Which solvable potential comes closest to a Coulomb centre inside an attractive shell?

In the continuum in three dimensions, H = −½∇² + V(r) in atomic units, with V(r) = −1/r − 0.3e^(−(r − 3)²). With n radial nodes, bound the levels (n = 0, ℓ = 0), (n = 0, ℓ = 1), (n = 0, ℓ = 2) and (n = 1, ℓ = 1) by pointwise comparison with solvable potentials. Errors, in brackets, are relative to the binding energy.

Bounds are rounded outwards (lower ones down, upper ones up). Errors and the gap come from the printed numbers.

Let U be V plus the centrifugal term. If U − W ≥ c everywhere, min–max puts each level above c plus W's level, and U − W ≤ c puts it below. Each c is proved in interval arithmetic, for rounded parameters. Only some of the forms tried are listed. On each side the last is the best, leaving aside any that barely improves on a simpler one. Errors are measured from the middle of the node count's interval.

For n = 0, ℓ = 0, U = −1/r − 0.3e^(−(r − 3)²), and a validated node count gives −0.5769 < E < −0.5768.
- The Kratzer form, W = ½[s(s − 1)/r² − b/r], has the level ½[−b²/(2n + 2s)²]. With s = 0.89 and b = 1.45: W = −0.04895/r² − 0.725/r and U − W ≥ −0.3869, tightest at r ≈ 0.36 and 3.0. Adding ½[−(1.45/1.78)²] ≈ −0.3318 gives E ≥ −0.719 (25%).
- The Eckart form, W = ½[s(s − 1)α²/sinh²(αr) − bα coth(αr)], has the level ½[−b²/(2n + 2s)² − α²(n + s)²] if b > 2α(n + s)². With α = 0.88, s = 1 and b = 2.21: W = −0.9724 coth(0.88r) and U − W ≥ 0.341, tightest at r ≈ 0.63 and 2.8. Adding ½[−(2.21/2)² − 0.88²] ≈ −0.9977 gives E ≥ −0.657 (14%).
- The oscillator form, W = ½[s(s − 1)/r² + b²r²], has the level ½[b(4n + 2s + 1)]. With s = 1 and b = 0.21: W = 0.02205r² and U − W ≤ −0.6953, tightest at r ≈ 1.9 and 4.3. Adding ½[0.21·3] ≈ 0.3150 gives E ≤ −0.380 (34%).
- Coulomb, with s = 1 and b = 2: W = −1/r and U − W ≤ 0, tightest at r = 0 and ∞. Adding ½[−(2/2)²] ≈ −0.5000 gives E ≤ −0.500 (13%).
- From above, the search found no gain from moving s away from 1 in the Coulomb and oscillator forms.
The gap is 27%. This is how far the two best curves lie from U:
r | 0.32 | 0.77 | 1.6 | 2.8 | 4.1
probability inside r | 2% | 15% | 50% | 84% | 98%
Eckart, below | 0.078 | 0.006 | 0.088 | 0.0002 | 0.299
Coulomb, above | 0.0002 | 0.002 | 0.042 | 0.288 | 0.089

For n = 0, ℓ = 1, U = −1/r − 0.3e^(−(r − 3)²) + 1/r², and a validated node count gives −0.2522 < E < −0.2521.
- Coulomb, with s = 2 and b = 2.65: W = 1/r² − 1.325/r and U − W ≥ −0.1928, tightest at r ≈ 3.1. Adding ½[−(2.65/4)²] ≈ −0.2195 gives E ≥ −0.413 (64%).
- The Morse form, W = ½[α²b²(e^(−2α(r − s)) − 2e^(−α(r − s)))], has the level ½[−α²(b − n − ½)²] if b > n + ½, on the whole line, which only lowers it. With α = 0.51, s = 2.42 and b = 1.93: W = 0.484423245[e^(−1.02(r − 2.42)) − 2e^(−0.51(r − 2.42))] and U − W ≥ −0.0728, tightest at r ≈ 0.98, 3.1 and 11. Adding ½[−(0.51·1.43)²] ≈ −0.2659 gives E ≥ −0.339 (34%).
- Kratzer, with s = 4.89 and b = 14.6: W = 9.51105/r² − 7.3/r and U − W ≤ 0.9501, tightest at r ≈ 2.2 and 4.4. Adding ½[−(14.6/9.78)²] ≈ −1.1143 gives E ≤ −0.164 (35%).
- Oscillator, with s = 2 and b = 0.21: W = 1/r² + 0.02205r² and U − W ≤ −0.6953, tightest at r ≈ 1.9 and 4.3. Adding ½[0.21·5] ≈ 0.5250 gives E ≤ −0.170 (33%).
- Pseudoharmonic, with s = 2.43 and b = 0.254: W = 1.73745/r² + 0.032258r² and U − W ≤ −0.919, tightest at r ≈ 2.1 and 4.1. Adding ½[0.254·5.86] ≈ 0.7442 gives E ≤ −0.174 (31%).

For n = 0, ℓ = 2, U = −1/r − 0.3e^(−(r − 3)²) + 3/r², and a validated node count gives −0.07720 < E < −0.07719.
- Morse, with α = 0.77, s = 2.8 and b = 0.932: W = 0.2575035848[e^(−1.54(r − 2.8)) − 2e^(−0.77(r − 2.8))] and U − W ≥ −0.07053, tightest at r ≈ 1.0, 3.3 and 8.7. Adding ½[−(0.77·0.432)²] ≈ −0.05532 gives E ≥ −0.1259 (63%).
- Oscillator, with s = 3 and b = 0.0233: W = 3/r² + 0.000271445r² and U − W ≤ −0.12236, tightest at r ≈ 12. Adding ½[0.0233·7] ≈ 0.08155 gives E ≤ −0.0408 (47%).
- Coulomb, with s = 3 and b = 2: W = 3/r² − 1/r and U − W ≤ 0, tightest at r = 0 and ∞. Adding ½[−(2/6)²] ≈ −0.05556 gives E ≤ −0.0555 (28%).

For n = 1, ℓ = 1, U = −1/r − 0.3e^(−(r − 3)²) + 1/r², and a validated node count gives −0.06769 < E < −0.06768.
- Morse, with α = 0.61, s = 2.17 and b = 1.7: W = 0.5376845[e^(−1.22(r − 2.17)) − 2e^(−0.61(r − 2.17))] and U − W ≥ −0.08254, tightest at r ≈ 0.86, 3.2 and 9.1. Adding ½[−(0.61·0.2)²] ≈ −0.00744 gives E ≥ −0.0900 (33%).
- Oscillator, with s = 2 and b = 0.011: W = 1/r² + 0.0000605r² and U − W ≤ −0.07419, tightest at r ≈ 20. Adding ½[0.011·9] ≈ 0.04950 gives E ≤ −0.0246 (64%).
- Coulomb, with s = 2 and b = 2: W = 1/r² − 1/r and U − W ≤ 0, tightest at r = 0 and ∞. Adding ½[−(2/6)²] ≈ −0.05556 gives E ≤ −0.0555 (18%).

By these comparisons, the step from (n = 0, ℓ = 2) up to (n = 1, ℓ = 1) is between −0.04 and 0.08, which leaves their order open.